The anatomy of a DQG certificate for HPN⁺ with P–N at 2.5 Å, (10e, 9o)

The model geometry is linear, with these bond lengths in Å: P–N 1.49; P–H 1.44. From there P–N is set to 2.5 Å, the pieces moving rigidly. H is the Coulomb Hamiltonian of 10 electrons in the 9 natural orbitals of a ¹A₁ CASSCF/cc-pVDZ solution, with 6 inner orbitals (4 a₁, 1 b₁, 1 b₂) kept full. This finite model is defined by its integrals in double precision, and its lower bounds say nothing about the continuum.

Orbitals (C2v labels; main atomic weights):
1 (a₁): N 2sσ
2 (a₁): σ(P–H); P 3s 53%, H 1s 29%
3 (a₁): σ(P–N); P 3p 34%, N 2p 34%, P 3s 20%
4 (b₁), 5 (b₂): π(P–N); N 2p 53%, P 3p 47%
6 (b₁), 7 (b₂): π*(P–N); P 3p 52%, N 2p 48%
8 (a₁): σ*(P–N); N 2p 62%, P 3s 15%
9 (a₁): σ*(P–H); H 1s 45%, P 3p 42%

The determinant Φ with occupations |222220000⟩ lies at −394.8771 hartree. E is H's lowest singlet eigenvalue, in millihartree (mEh) from there, and −E will be called the correlation energy. Which spin and symmetry blocks of the D, Q and G conditions carry the lower bound, and which squares hold its slack?

Energy bounds are rounded outwards (lower ones down, upper ones up). The gaps and percentages that follow come from the printed numbers, except the channels' shares in Φ and Ψ, which are rounded to add up to 100%.

⟨H⟩ is linear in the one- and two-electron density matrices (the moments), so its minimum under conditions that every state obeys is a lower bound, here certified in interval arithmetic. The minimizing moments are called the optimum. With annihilators a, occupations n = a†a and their total N, ⟨B†B⟩ ≥ 0 for any linear combination B of monomials aa (D), a†a† (Q) or a†a (G). For aaa (T1) or a†aa (T2), the three-electron terms cancel in ⟨B†B + BB†⟩ ≥ 0. T2′ is ⟨B†B + CC†⟩ ≥ 0, where C is of type a†aa and B adds single annihilators to it. The moments are spin-invariant, and obey the sum rules ⟨X(N − 10)⟩ = ⟨XS_z⟩ = 0 for X = 1 or a†a. So the 10 electrons form 15 singlet and 30 triplet pairs, and the 8 holes 10 and 18. The singlet operators are P(p,q) = (a_p↑a_q↓ + a_q↑a_p↓)/√2, P(p,p) = a_p↑a_p↓ and C(p,q) = (a†_p↑a_q↑ + a†_p↓a_q↓)/√2, and the triplets are represented by R(p,q) = a_p↑a_q↑ and M(p,q) = a†_p↑a_q↓. Each condition thus splits into a singlet and a triplet channel, which are matrices with a row for each operator.

Full CI (1,436 ¹A₁ functions) gives a state Ψ with the leading weights |222220000⟩ 0.265, |222111100⟩ 0.146, |222022000⟩ 0.120, |222200200⟩ 0.120, |222002200⟩ 0.061, |221121010⟩ 0.051 and occupations 1.994, 1.974, 1.627, 1.237, 1.237, 0.762, 0.762, 0.381, 0.025. With such a weight, Φ may lie well above the Hartree–Fock determinant, which would make relative gaps look smaller. Ψ proves E ≤ −458.34 and is numerically exact, so a lower bound's gap to that is its own slack. DQG gives E ≥ −494.8 in 0.5 s, a gap of 36.46 mEh, or 8.0% of the correlation energy.

The multipliers found write H − L = Σ w B†B, with L the bound and w ≥ 0 in mEh, up to the sum rules and the spin average. So in Φ the squares add up to −L = 494.8 mEh. These are the largest, with the leading terms of each normalized B (all such details are uncertified).
block | terms of B that annihilate Φ | its other terms | w | ⟨B†B⟩ in Φ | product
G singlet A₁ | 0.37 C(3,8) − 0.34 C(9,9) − 0.34 C(4,6) + … | −0.36 C(2,2) − 0.29 C(6,4) − 0.29 C(7,5) + 0.27 C(1,1) + 0.19 C(8,3) + … | 1490 | 0.20 | 298
Q singlet A₁ | 0.87 P†(1,1) − 0.25 P†(1,3) − 0.16 P†(4,6) + … | 0.12 P†(8,8) + 0.11 P†(6,6) + 0.11 P†(7,7) + 0.03 P†(8,9) + … | 682 | 0.037 | 25.2
G singlet A₁ | 0.58 C(3,9) + 0.37 C(2,8) − 0.34 C(8,9) + … | 0.23 C(2,2) − 0.13 C(3,3) − 0.12 C(6,4) − 0.12 C(7,5) + 0.10 C(9,3) + … | 446 | 0.052 | 23.2
D singlet A₁ | 0.40 P(2,9) + 0.38 P(6,6) + 0.38 P(7,7) + … | 0.27 P(4,4) + 0.27 P(5,5) + 0.10 P(3,3) + 0.05 P(2,2) + … | 91.6 | 0.15 | 13.7
That is 73% of the sum.

In Ψ they add up to the gap, and the bound would be exact if every B annihilated Ψ. These are the largest there.
block | terms of B that annihilate Φ | its other terms | w | ⟨B†B⟩ in Ψ | product
G singlet A₁ | 0.37 C(3,8) − 0.34 C(9,9) − 0.34 C(4,6) + … | −0.36 C(2,2) − 0.29 C(6,4) − 0.29 C(7,5) + 0.27 C(1,1) + 0.19 C(8,3) + … | 1490 | 0.0046 | 6.85
G triplet A₁ | 0.43 M(3,3) − 0.33 M(8,8) + 0.33 M(1,9) + … | −0.10 M(8,3) − 0.04 M(8,1) − 0.04 M(9,3) + … | 91.0 | 0.027 | 2.46
G singlet A₁ | 0.58 C(3,9) + 0.37 C(2,8) − 0.34 C(8,9) + … | 0.23 C(2,2) − 0.13 C(3,3) − 0.12 C(6,4) − 0.12 C(7,5) + 0.10 C(9,3) + … | 446 | 0.0054 | 2.41
G triplet A₁ | 0.86 M(2,9) + 0.27 M(2,2) − 0.24 M(2,8) + … | −0.07 M(9,2) − 0.05 M(8,3) − 0.04 M(6,4) − 0.04 M(7,5) + 0.04 M(9,3) + … | 641 | 0.0037 | 2.37
That is 39% of the sum.

Each channel's share of those two sums, over all its squares before rounding, and the bound without it:
channel | rows | in Φ | in Ψ | E ≥ without it | factor on the gap
D singlet | 45 | 11% | 4% | −502.0 | ×1.20
D triplet | 36 | < 1% | 1% | −494.9 | ×1.00
Q singlet | 45 | 17% | 18% | −569.4 | ×3.05
Q triplet | 36 | < 1% | 1% | −495.2 | ×1.01
G singlet | 81 | 69% | 55% | −3009 | ×70.0
G triplet | 81 | 3% | 21% | −510.5 | ×1.43

Without the G singlet, the optimum violates G, for example on orbitals 4, 5 [π(P–N)] and 6, 7 [π*(P–N)]. Take B₁ = a†₆↓a₄↓, B₂ = a†₅↓a₇↓ and B₃ = a†₄↑a₆↑.
rounded mean of | Ψ | optimum
B₁†B₁ = n₄↓(1−n₆↓) = n₄↓ − n₄↓n₆↓ | 0.534 | 0.347
B₂†B₂ = (1−n₅↓)n₇↓ = n₇↓ − n₅↓n₇↓ | 0.296 | 0.324
B₃†B₃ = (1−n₄↑)n₆↑ = n₆↑ − n₄↑n₆↑ | 0.296 | 0.324
B₁†B₂ = a†₄↓a₆↓a†₅↓a₇↓ = a†₄↓a†₅↓a₇↓a₆↓ | 0.099 | −0.416
B₁†B₃ = a†₄↓a₆↓a†₄↑a₆↑ = a†₄↑a†₄↓a₆↓a₆↑ | −0.348 | −0.416
B₂†B₃ = a†₇↓a₅↓a†₄↑a₆↑ = −a†₄↑a†₇↓a₆↑a₅↓ | −0.091 | −0.062
For B = B₁ + B₂ + B₃, the last column gives ⟨B†B⟩ = 0.347 + 0.324 + 0.324 − 2×0.416 − 2×0.416 − 2×0.062 = −0.793, against 0.446 in Ψ.

Without the Q singlet, the optimum violates Q, for example on orbitals 1 [N 2sσ], 4 [π(P–N)] and 6 [π*(P–N)]. Take B₁ = a†₄↑a†₆↓, B₂ = a†₄↓a†₆↑ and B₃ = a†₁↑a†₁↓.
rounded mean of | Ψ | optimum
B₁†B₁ = (1−n₄↑)(1−n₆↓) = 1 − n₄↑ − n₆↓ + n₄↑n₆↓ | 0.046 | 0.070
B₂†B₂ = (1−n₄↓)(1−n₆↑) = 1 − n₄↓ − n₆↑ + n₄↓n₆↑ | 0.046 | 0.070
B₃†B₃ = (1−n₁↑)(1−n₁↓) = 1 − n₁↑ − n₁↓ + n₁↑n₁↓ | 0.002 | 0.043
B₁†B₂ = a₆↓a₄↑a†₄↓a†₆↑ = a†₄↓a†₆↑a₆↓a₄↑ | 0.039 | 0.036
B₁†B₃ = a₆↓a₄↑a†₁↑a†₁↓ = a†₁↑a†₁↓a₆↓a₄↑ | 0.000 | 0.072
B₂†B₃ = a₆↑a₄↓a†₁↑a†₁↓ = a†₁↑a†₁↓a₆↑a₄↓ | 0.000 | −0.072
For B = B₁ − B₂ − B₃, the last column gives ⟨B†B⟩ = 0.070 + 0.070 + 0.043 − 2×0.036 − 2×0.072 − 2×0.072 = −0.177, against 0.016 in Ψ.

Without the G triplet, the optimum violates G, for example on orbitals 6, 7 [π*(P–N)] and 8 [σ*(P–N)]. Take B₁ = a†₈↑a₈↓, B₂ = a†₆↑a₆↓ and B₃ = a†₇↑a₇↓.
rounded mean of | Ψ | optimum
B₁†B₁ = (1−n₈↑)n₈↓ = n₈↓ − n₈↑n₈↓ | 0.089 | 0.063
B₂†B₂ = (1−n₆↑)n₆↓ = n₆↓ − n₆↑n₆↓ | 0.130 | 0.045
B₃†B₃ = (1−n₇↑)n₇↓ = n₇↓ − n₇↑n₇↓ | 0.130 | 0.045
B₁†B₂ = a†₈↓a₈↑a†₆↑a₆↓ = a†₆↑a†₈↓a₈↑a₆↓ | −0.037 | −0.064
B₁†B₃ = a†₈↓a₈↑a†₇↑a₇↓ = a†₇↑a†₈↓a₈↑a₇↓ | −0.037 | −0.064
B₂†B₃ = a†₆↓a₆↑a†₇↑a₇↓ = a†₆↓a†₇↑a₇↓a₆↑ | −0.062 | −0.061
For B = B₁ + B₂ + B₃, the last column gives ⟨B†B⟩ = 0.063 + 0.045 + 0.045 − 2×0.064 − 2×0.064 − 2×0.061 = −0.225, against 0.077 in Ψ.

Without the D singlet, the optimum violates D, for example on orbitals 4 [π(P–N)] and 6 [π*(P–N)]. Take B₁ = a₄↓a₄↑ and B₂ = a₆↓a₆↑.
rounded mean of | Ψ | optimum
B₁†B₁ = n₄↑n₄↓ | 0.489 | 0.493
B₂†B₂ = n₆↑n₆↓ | 0.251 | 0.154
B₁†B₂ = a†₄↑a†₄↓a₆↓a₆↑ | −0.348 | −0.316
In the last column the cross term's size exceeds the Cauchy–Schwarz limit √(0.493×0.154) = 0.276. For B = B₁ + 2B₂, ⟨B†B⟩ = 0.493 + 4×0.154 − 4×0.316 = −0.155, against 0.101 in Ψ.

Dropping a single symmetry block of G gives these lower bounds, and factors on the gap.
symmetry | rows | singlet | triplet
A₁ | 33 | −3008 (×69.9) | −510.5 (×1.43)
A₂ | 8 | −497.0 (×1.06) | −494.9 (×1.00)
B₁ | 20 | −501.8 (×1.19) | −494.8 (×1.00)
B₂ | 20 | −501.8 (×1.19) | −494.8 (×1.00)

Adding three-index channels to DQG, one at a time:
added | rows | E ≥ | gap closed | seconds
T1 doublet | 240 | −477.10 | 49% | 0.7
T1 quartet | 84 | −493.9 | 2.5% | 0.5
T2′ doublet | 738 | −464.32 | 84% | 4.0
T2′ quartet | 324 | −485.3 | 26% | 0.8
all four | 1386 | −463.91 | 85% | 5.0